The order of the low levels of LiH₂³⁺ (triangle with sides R and 3R/2 at 90°, R = 1.25 bohr)

Two electrons move in the continuum around fixed nuclei: H(1) is a distance R from Li and H(2) is 3R/2 from it, at an angle of 90°, where R = 1.25. In atomic units Ĥ = h₁ + h₂ + 1/r₁₂, with h = −∇²/2 − 1/r_H(1) − 3/r_Li − 1/r_H(2). Energies omit the nuclear repulsion, 3/1.25 + 3/1.875 + 1/2.253 ≈ 4.444. The point group is Cs, with H(1) at (1.07, 0, 0), Li at (−0.10, −0.44, 0) and H(2) at (−0.76, 1.32, 0). Levels are numbered 1¹A′, 2¹A′, … in each sector. How much of their order can be proved?

Bounds are rounded outwards (lower ones down, upper ones up). Gaps come from the printed numbers.

The states of h below −0.58 are counted by the eigenvalues above 1 of its Birman–Schwinger kernel. Expanding that in 1950 Sturmians, with a bound on the rest, shows that eigenvalue number 31 is at most 0.962, so there are only 30: 20×a′ + 10×a″. Gaussian orbitals |i⟩ approximate those, and 11×a′ + 4×a″ more allow for correlation. Bounds on their residuals prove h ≥ Σ eᵢ|i⟩⟨i| − 0.58(1 − P), where P projects on all 45. These are the main ones used below, with their radius about the centre of charge, their mean inverse distance from each kind of centre (which shows where they sit) and their e:

orbital | √⟨r²⟩ | ⟨1/r_H(1)⟩ | ⟨1/r_Li⟩ | ⟨1/r_H(2)⟩ | e
1a′ | 0.715 | 0.83 | 2.98 | 0.54 | −5.849
2a′ | 1.37 | 1.29 | 0.95 | 0.59 | −2.757
3a′ | 1.52 | 0.70 | 0.77 | 0.99 | −2.542
1a″ | 1.54 | 0.65 | 0.86 | 0.49 | −2.198
4a′ | 2.0 | 0.53 | 0.85 | 0.41 | −1.986
5a′ | 2.1 | 0.52 | 0.64 | 0.80 | −1.559

Without repulsion a configuration has its bare energy, the sum of its e. A state with an electron outside P is only known to lie above −5.849 − 0.58 = −6.429, a ceiling on every bound from these orbitals. Bazley's projection restores part of the repulsion: by Cauchy–Schwarz, 1/r₁₂ is at least the operator that is (Q r₁₂ Q)⁻¹ on a set Q of configurations and 0 elsewhere, so that replacement lowers every level. Here Q holds all 2025 products, and the true Ĥ in the same space gives upper bounds (46 s). Each gap is relative to the level's distance below the one-electron ion at −5.847.

level | leading configuration (uncertified) | its bare energy | lower | upper | gap
1¹A′ | (1a′)² 96% | −5.849 − 5.849 = −11.698 | −10.098 | −9.977 | 2.9%
1³A′ | 1a′ 2a′ 93% | −5.849 − 2.757 = −8.606 | −7.908 | −7.895 | 0.63%
2¹A′ | 1a′ 2a′ 73% | −5.849 − 2.757 = −8.606 | −7.786 | −7.747 | 2.1%
2³A′ | 1a′ 3a′ 92% | −5.849 − 2.542 = −8.391 | −7.730 | −7.717 | 0.70%
3¹A′ | 1a′ 3a′ 74% | −5.849 − 2.542 = −8.391 | −7.669 | −7.644 | 1.4%
1³A″ | 1a′ 1a″ 95% | −5.849 − 2.198 = −8.047 | −7.351 | −7.339 | 0.80%
1¹A″ | 1a′ 1a″ 90% | −5.849 − 2.198 = −8.047 | −7.288 | −7.265 | 1.6%
3³A′ | 1a′ 4a′ 94% | −5.849 − 1.986 = −7.835 | −7.206 | −7.198 | 0.59%
4¹A′ | 1a′ 4a′ 88% | −5.849 − 1.986 = −7.835 | −7.135 | −7.113 | 1.7%
4³A′ | 1a′ 5a′ 91% | −5.849 − 1.559 = −7.408 | −6.874 | −6.857 | 1.7%
5¹A′ | 1a′ 5a′ 84% | −5.849 − 1.559 = −7.408 | −6.844 | −6.820 | 2.5%

The same calculation puts every other level at −6.807 or above, so exactly 6·1 + 5·3 = 21 states lie lower, counting each level's spin and spatial degeneracy. The proved order is 1¹A′ < 1³A′ < 2¹A′ < 2³A′ < 3¹A′ < 1³A″ < 1¹A″ < 3³A′ < 4¹A′ < 4³A′ < 5¹A′.

Separate Temple–Lehmann bounds with correlated Gaussians narrow 1¹A′ to [−9.9866329, −9.9866225], 1³A′ to [−7.89916, −7.89795], 2¹A′ to [−7.75349, −7.75254] and 3¹A′ to [−7.6489, −7.6476].

Where one configuration makes up at least half of both a triplet and a singlet of the same symmetry, the best of these enclosures test Hund's rule. The means are those of the pure configuration in each spin:

configuration | levels | ⟨r₁₂⟩ | ⟨1/r₁₂⟩ | singlet − triplet | lower level
1a′ 2a′ | 1³A′, 2¹A′ | 1.55, 1.44 | 0.748, 0.949 | [0.14446, 0.14662] | triplet
1a′ 3a′ | 2³A′, 3¹A′ | 1.68, 1.59 | 0.700, 0.807 | [0.0681, 0.0824] | triplet
1a′ 1a″ | 1³A″, 1¹A″ | 1.57, 1.46 | 0.758, 0.894 | [0.051, 0.086] | triplet
1a′ 4a′ | 3³A′, 4¹A′ | 1.75, 1.69 | 0.679, 0.822 | [0.063, 0.093] | triplet
1a′ 5a′ | 4³A′, 5¹A′ | 2.11, 2.08 | 0.579, 0.643 | [0.013, 0.054] | triplet